A trapped particle with a non-parabolic dispersion

(a) A particle in two dimensions has the energy K + r², with ħ = 1 and K = p²/2 + 1/(1 + p²), where p is the size of its momentum. Enclose its lowest level, written E₀.
(b) Enclose its lowest level with angular momentum ℓ = 1, written E₀. The rest is as in (a).

Bounds are rounded outwards (lower ones down, upper ones up). Gaps and percentages come from the rounded numbers as printed.

(a) In momentum space the trap acts as the kinetic energy and K as the potential. Renaming p as r gives H = −∇² + V. Here V = r²/2 + 1/(1 + r²). The ground state has no node, so work among radial states. Here ∇²ψ = ψ″ + ψ′/r, with weight r. Put y = 1/(1 + r²) ∈ (0, 1], so that y′ = −2ry², r² = 1/y − 1 and V = 1/(2y) − 1/2 + y.

For real W(r), integrating ‖ψ′ + Wψ‖² by parts gives H = A†A + U, with A = d/dr + W and U = V + div W − W², where div W = W′ + W/r. As A†A ≥ 0, E₀ ≥ inf U, and a number lies under U if the difference can be written with no negative term.

With W = ar, U = (1/2 − a²)/y + a² + 2a − 1/2 + y, and inf U is largest near a = 0.600. For W = 3r/5,
  div W = 6/5 and W² = 9/(25y) − 9/25
  U = 7/(50y) + 53/50 + y
  y(U − 9/5) = 7/50 − 37y/50 + y² = (y − 37/100)² + 31/10000 ≥ 0
so E₀ ≥ 9/5 = 1.8.

With W = r(a + by), U = (1/2 − a²)/y + a² − 2ab + 2a − 1/2 + (2ab − b² + 1)y + (b² + 2b)y², and inf U is largest near a = 0.679 and b = −0.223. For W = r(17/25 − 9y/40),
  div W = 34/25 − 9y²/20 and W² = 289/(625y) − 1921/2500 + 2853y/8000 − 81y²/1600
  U = 47/(1250y) + 4071/2500 + 5147y/8000 − 639y²/1600
  y(U − 191/100) = 47/1250 − 176y/625 + 5147y²/8000 − 639y³/1600 = (1 − y)[(639/1600)(y − 976/3195)² + 53/159750] ≥ 0
so E₀ ≥ 191/100 = 1.91.

Upper bound. The mean energy of any trial state is at least E₀. The state ψ = y^a has ⟨yⁿ⁺¹⟩/⟨yⁿ⟩ = (2a + n − 1)/(2a + n), and kinetic energy 2a(2a − 1)/(2a + 1). So ⟨H⟩ = 2a(2a − 1)/(2a + 1) + (2a − 1)/(4(a − 1)) − 1/2 + (2a − 1)/(2a), which has a minimum near a = 1.36, and a = 3/2 gives E₀ ≤ 3/2 + 1 − 1/2 + 2/3 = 8/3 < 2.67.

A more flexible state does better. Take ψ = (1 − 3y/4)φ with φ = y^(3/2), so that ψ′/φ = r(15y²/4 − 3y). Averaging over the normalized φ², ⟨yⁿ⁺¹⟩/⟨yⁿ⟩ = (n + 2)/(n + 3), so ⟨1/y⟩ = 2, ⟨y⟩ = 2/3, ⟨y²⟩ = 1/2, ⟨y³⟩ = 2/5 and ⟨y⁴⟩ = 1/3. Then
  norm = ⟨1 − 3y/2 + 9y²/16⟩ = 1 − 1 + 9/32 = 9/32
  kinetic = ⟨9y − 63y²/2 + 585y³/16 − 225y⁴/16⟩ = 6 − 63/4 + 117/8 − 75/16 = 3/16
  potential = ⟨1/(2y) − 5/4 + 65y/32 − 57y²/32 + 9y³/16⟩ = 1 − 5/4 + 65/48 − 57/64 + 9/40 = 421/960
and E₀ ≤ (3/16 + 421/960)/(9/32) = 601/270 < 2.23.

So 1.91 ≤ E₀ ≤ 2.23, a gap of 32% of the zero-point energy (1.01). Numerically (uncertified) E₀ ≈ 1.927. On the same scale the lower bounds 1.80 and 1.91 miss it by 13% and 1.7%, and the upper bounds 2.67 and 2.23 by 74% and 30%.

(b) Here V = r²/2 + 1/(1 + r²). Writing ψ = re^(iθ)f(r) makes f a radial function in 4 dimensions, with ∇²f = f″ + 3f′/r and weight r³.

For real W(r), integrating ‖f′ + Wf‖² by parts gives H = A†A + U, with A = d/dr + W and U = V + div W − W², where div W = W′ + 3W/r.

With W = ar, U = (1/2 − a²)/y + a² + 4a − 1/2 + y, and inf U is largest near a = 0.662. For W = 2r/3,
  div W = 8/3 and W² = 4/(9y) − 4/9
  U = 1/(18y) + 47/18 + y
  y(U − 77/25) = 1/18 − 211y/450 + y² = (y − 211/900)² + 479/810000 ≥ 0
so E₀ ≥ 77/25 = 3.08.

Upper bound. The state f = y^a has ⟨yⁿ⁺¹⟩/⟨yⁿ⟩ = (2a + n − 2)/(2a + n), and kinetic energy 8a(a − 1)/(2a + 1). So ⟨H⟩ = 8a(a − 1)/(2a + 1) + (2a − 1)/(2(2a − 3)) − 1/2 + (a − 1)/a, which has a minimum near a = 1.87, and a = 2 gives E₀ ≤ 16/5 + 3/2 − 1/2 + 1/2 = 47/10 = 4.7.

A more flexible state does better. Take f = (1 − y)φ with φ = y², so that f′/φ = r(6y² − 4y). Averaging over the normalized φ², ⟨yⁿ⁺¹⟩/⟨yⁿ⟩ = (n + 2)/(n + 4), so ⟨1/y⟩ = 3, ⟨y⟩ = 1/2, ⟨y²⟩ = 3/10, ⟨y³⟩ = 1/5 and ⟨y⁴⟩ = 1/7. Then
  norm = ⟨1 − 2y + y²⟩ = 1 − 1 + 3/10 = 3/10
  kinetic = ⟨16y − 64y² + 84y³ − 36y⁴⟩ = 8 − 96/5 + 84/5 − 36/7 = 16/35
  potential = ⟨1/(2y) − 3/2 + 5y/2 − 5y²/2 + y³⟩ = 3/2 − 3/2 + 5/4 − 3/4 + 1/5 = 7/10
and E₀ ≤ (16/35 + 7/10)/(3/10) = 27/7 < 3.86.

So 3.08 ≤ E₀ ≤ 3.86, a gap of 35% of the height above the bottom of the well (2.24). Numerically (uncertified) E₀ ≈ 3.154. On the same scale the lower bound misses it by 3.3%, and the upper bounds 4.70 and 3.86 by 69% and 32%.